Testing a trial state with one node for a sextic potential in five dimensions

A particle in five dimensions has H = −∇² + V with V = r⁶/2 + r⁴/2 + 4r² (ħ²/2m = 1). E₀ < E₁ < … are its levels with angular momentum ℓ = 2. Writing ψ = r²Yf(r), with Y a spherical harmonic, makes f a radial function in 9 dimensions, with ∇²f = f″ + 8f′/r and weight r⁸. The state f = (r² − 1)φ with φ = e^(−3r²/2) has as many nodes as the eigenfunction of E₁, and mean energy C. Prove or refute the claim E₁ ≤ C.

Bounds are rounded outwards (lower ones down, upper ones up), and C is rounded towards E₁. Gaps and percentages come from the rounded numbers as printed.

The variational principle covers the trial state only if it is orthogonal to the exact lowest state. Here f′/φ = 5r − 3r³. Averaging over the normalized φ², ⟨rⁿ⁺²⟩/⟨rⁿ⟩ = (n + 9)/6, so ⟨r²⟩ = 3/2, ⟨r⁴⟩ = 11/4, ⟨r⁶⟩ = 143/24, ⟨r⁸⟩ = 715/48 and ⟨r¹⁰⟩ = 12155/288. Then
  norm = ⟨r⁴ − 2r² + 1⟩ = 11/4 − 3 + 1 = 3/4
  kinetic = ⟨9r⁶ − 30r⁴ + 25r²⟩ = 429/8 − 165/2 + 75/2 = 69/8
  potential = ⟨r¹⁰/2 − r⁸/2 + 7r⁶/2 − 15r⁴/2 + 4r²⟩ = 12155/576 − 715/96 + 1001/48 − 165/8 + 6 = 11453/576
so C = (69/8 + 11453/576)/(3/4) = 16421/432 < 38.02.

Let ξ = P exp(−∫W dr) have one node. States that vanish at ξ's node form a subspace of codimension one, on which Barta's argument works on each side, so E₁ ≥ inf U with U = Hξ/ξ = V + div W − W² + (2WP′ − ∇²P)/P and div W = W′ + 8W/r. W is chosen to cancel the pole, and primes mean d/dr. Take P = r² − 27/20 and W = 2r³/5 + 419r/150. Then
  2WP′ − ∇²P = 8r⁴/5 + 838r²/75 − 18 = (8r²/5 + 40/3)(r² − 27/20)
  V + div W − W² = 17r⁶/50 − 1301r⁴/750 + 13439r²/22500 + 1257/50
  U = 17r⁶/50 − 1301r⁴/750 + 49439r²/22500 + 5771/150
  U − 307/8 = (17/50)r²(r² − 13/5)² + (1/30)(r² − 91/60)² + 2339/108000 ≥ 0
so E₁ ≥ 307/8 > 38.37. That exceeds C, so the claim is false.

A second Ritz value is always an upper bound. Take φ = √r·e^(−2r²) and the orthogonal χ = (r² − 5/4)φ. Matrix elements are taken as (g, Hh) = ∫(g′h′ + Vgh). Averaging over the normalized φ², ⟨rⁿ⁺²⟩/⟨rⁿ⟩ = (n + 10)/8, so ⟨1/r²⟩ = 1, ⟨r²⟩ = 5/4, ⟨r⁴⟩ = 15/8, ⟨r⁶⟩ = 105/32, ⟨r⁸⟩ = 105/16 and ⟨r¹⁰⟩ = 945/64. Then
  (φ, Hφ) = ⟨r⁶/2 + r⁴/2 + 20r² − 4 + 1/(4r²)⟩ = 105/64 + 15/16 + 25 − 4 + 1/4 = 1525/64
  (φ, Hχ) = ⟨r⁸/2 − r⁶/8 + 155r⁴/8 − 37r² + 25/4 − 5/(16r²)⟩ = 105/32 − 105/256 + 2325/64 − 185/4 + 25/4 − 5/16 = −285/256
  (χ, Hχ) = ⟨r¹⁰/2 − 3r⁸/4 + 625r⁶/32 − 2215r⁴/32 + 135r²/2 − 75/8 + 25/(64r²)⟩ = 945/128 − 315/64 + 65625/1024 − 33225/256 + 675/8 − 75/8 + 25/64 = 12445/1024
  ‖χ‖² = ⟨r⁴ − 5r²/2 + 25/16⟩ = 15/8 − 25/8 + 25/16 = 5/16
The Ritz values solve (E − 1525/64)(E − 2489/64) = 16245/4096, so E₀ ≤ 2007/64 − √((241/32)² + 16245/4096) < 23.57 and E₁ ≤ 2007/64 + √((241/32)² + 16245/4096) < 39.15.

So 38.37 ≤ E₁ ≤ 39.15, a gap of 5.1% of the spacing E₁ − E₀ (15.4). Numerically (uncertified) E₁ ≈ 38.946. On the same scale the lower bound misses it by 3.7%, and the upper by 1.3%.